The head of the 3 ← 0 band of ²⁰⁵Tl⁸⁰Se

For the ²Σ⁺ state of ²⁰⁵Tl⁸⁰Se, with electron spin ignored, let ρ = r/(2.514 Å) > 0 be the scaled bond length and z = 1 − 1/ρ. At rotational quantum number J, in cm⁻¹,

H_J = 0.04639(−d²/dρ² + J(J + 1)/ρ²) + V, V = 209600z² − 354000z³ + 174000z⁴ − 1700000z⁵ + 21000000z⁶.

The constant B = 0.04639 belongs to the reduced mass 57.499 u. V was fitted to CCSD(T)/def2-TZVPP energies from 2.33 to 2.83 Å (rms error 0.6 cm⁻¹ about its unrounded minimum) and made to keep a single well outside that range; the rounded numbers define H_J.

Its eigenvalues are E(v, J), v = 0, 1, …. The R branch has lines R(J) = E(3, J + 1) − E(0, J). Find a J at which they stop rising and turn back, and prove it. All claims are about this model, not about experiment.

Bounds, including derived ones, are rounded outwards (lower ones down, upper ones up). Widths come from the rounded bounds, not all of which are printed.

An uncertified grid solution has rotational constants B₀ = 0.0463017 and B₃ = 0.0457693. With m = J + 1 the lines are then near 585.01 + 0.092071m − 0.0005324m², highest at J ≈ 85.47. The centrifugal term −4Dm³, with D = 0.04639²/209600 = 1.03×10⁻⁸, moves this to 84.6, and the grid's own lines peak at J = 85. A proof needs opposite signs for

R(85) − R(84) = E(3, 86) − E(3, 85) − E(0, 85) + E(0, 84),
R(86) − R(85) = E(3, 87) − E(3, 86) − E(0, 86) + E(0, 85).

Upper bounds alone decide neither. Sharp lower bounds up to v = 3 need a rough one on v = 4. Sturm's theorem gives V ≥ 166400(z − 0.0015)² − 2 on z < 1. This Kratzer potential has the exact levels 166400·0.9985²·(1 − g/n²) − 2, with g = 166400/0.04639 = 3586979.95 and n = v + ½ + √(g + (J + ½)²). Hence E(4, 84) ≥ 1110.8 (n = 1900.316500), E(4, 85) ≥ 1118.5 (n = 1900.361335), E(4, 86) ≥ 1126.4 (n = 1900.406697) and E(4, 87) ≥ 1134.4 (n = 1900.452584).

At J = 86, the 4 functions ρ^(2105.6 + k) exp(−2093ρ), k = 0, 1, 2, 3, have Ritz values θ = 444.3406, 639.1809, 832.9565, 1025.7092, rounded up. The residuals (H − θᵢ)φᵢ of the Ritz vectors have the Gram matrix

G ≈ [1.02379, −6.32143, 0.579615, 0.771219; −6.32143, 39.6989, −10.6454, 3.08536; 0.579615, −10.6454, 101.811, −29.1192; 0.771219, 3.08536, −29.1192, 200.651].

The distances to 1126.4 are d = 682.059, 487.219, 293.444, 100.691. Lehmann's lower bounds are the eigenvalues of the matrix form of Temple's formula,

θᵢδᵢⱼ − Gᵢⱼ/√(dᵢdⱼ) ≈ [444.3390, 0.0110, −0.0013, −0.0029; 0.0110, 639.0993, 0.0282, −0.0139; −0.0013, 0.0282, 832.6095, 0.1694; −0.0029, −0.0139, 0.1694, 1023.7164],

namely E(0, 86) ≥ 444.3390, E(1, 86) ≥ 639.0993, E(2, 86) ≥ 832.6093 and E(3, 86) ≥ 1023.7165.

The table's first two rows take their upper bounds from ρ^2105.6 to ρ^2108.6, times exp(−2093ρ), and each later row adds one power at either end. Widths of enclosures are relative to 2B = 0.09278, the spacing of lines near the band's origin. Bounds that are not printed are kept to 7 decimals. Lehmann's times leave out optimizing the Kratzer potential and the exponents.

lower bounds | width of E(0, 86) | width of E(3, 86) | R(85) − R(84) | R(86) − R(85) | time
Kratzer | 14800% | 78500% | [−87, 87] | [−87, 87] | 200 ms
Lehmann, 4 functions | 1.7% | 2150% | [−2.0, 2.0] | [−2.0, 2.0] | 20 ms
Lehmann, 6 functions | 0.0061% | 2110% | [−2.0, 2.0] | [−2.0, 2.0] | 30 ms
Lehmann, 8 functions | 0.00022% | 4.4% | [−0.0040, 0.0043] | [−0.0051, 0.0032] | 40 ms
Lehmann, 10 functions | 0.00011% | 0.0083% | [0.000122, 0.000137] | [−0.000966, −0.000948] | 40 ms
Lehmann, 12 functions | 0.00011% | 0.0050% | [0.0001251, 0.0001344] | [−0.0009611, −0.0009518] | 50 ms
Lehmann, 14 functions | 0.00011% | 0.00011% | [0.0001295, 0.0001299] | [−0.0009566, −0.0009562] | 60 ms

Both signs are first decided with 10 functions. The last row gives

J | E(0, J) | E(3, J + 1) | R(J)
84 | [428.5555090, 428.5555091] | [1017.5220536, 1017.5220537] | [588.9665445, 588.9665447]
85 | [436.4015191, 436.4015192] | [1025.3681934, 1025.3681935] | [588.9666742, 588.9666744]
86 | [444.3392287, 444.3392288] | [1033.3049466, 1033.3049467] | [588.9657178, 588.9657180]

So the R branch of ²⁰⁵Tl⁸⁰Se turns back at J = 85, about 3.96 cm⁻¹ above the band's origin. Both estimates name the right line.

Gaps and ratios use the printed bounds unless stated. Intermediate decimals and uncertified values are each rounded from full precision, but the formula for the lines and both estimates of J use the printed constants.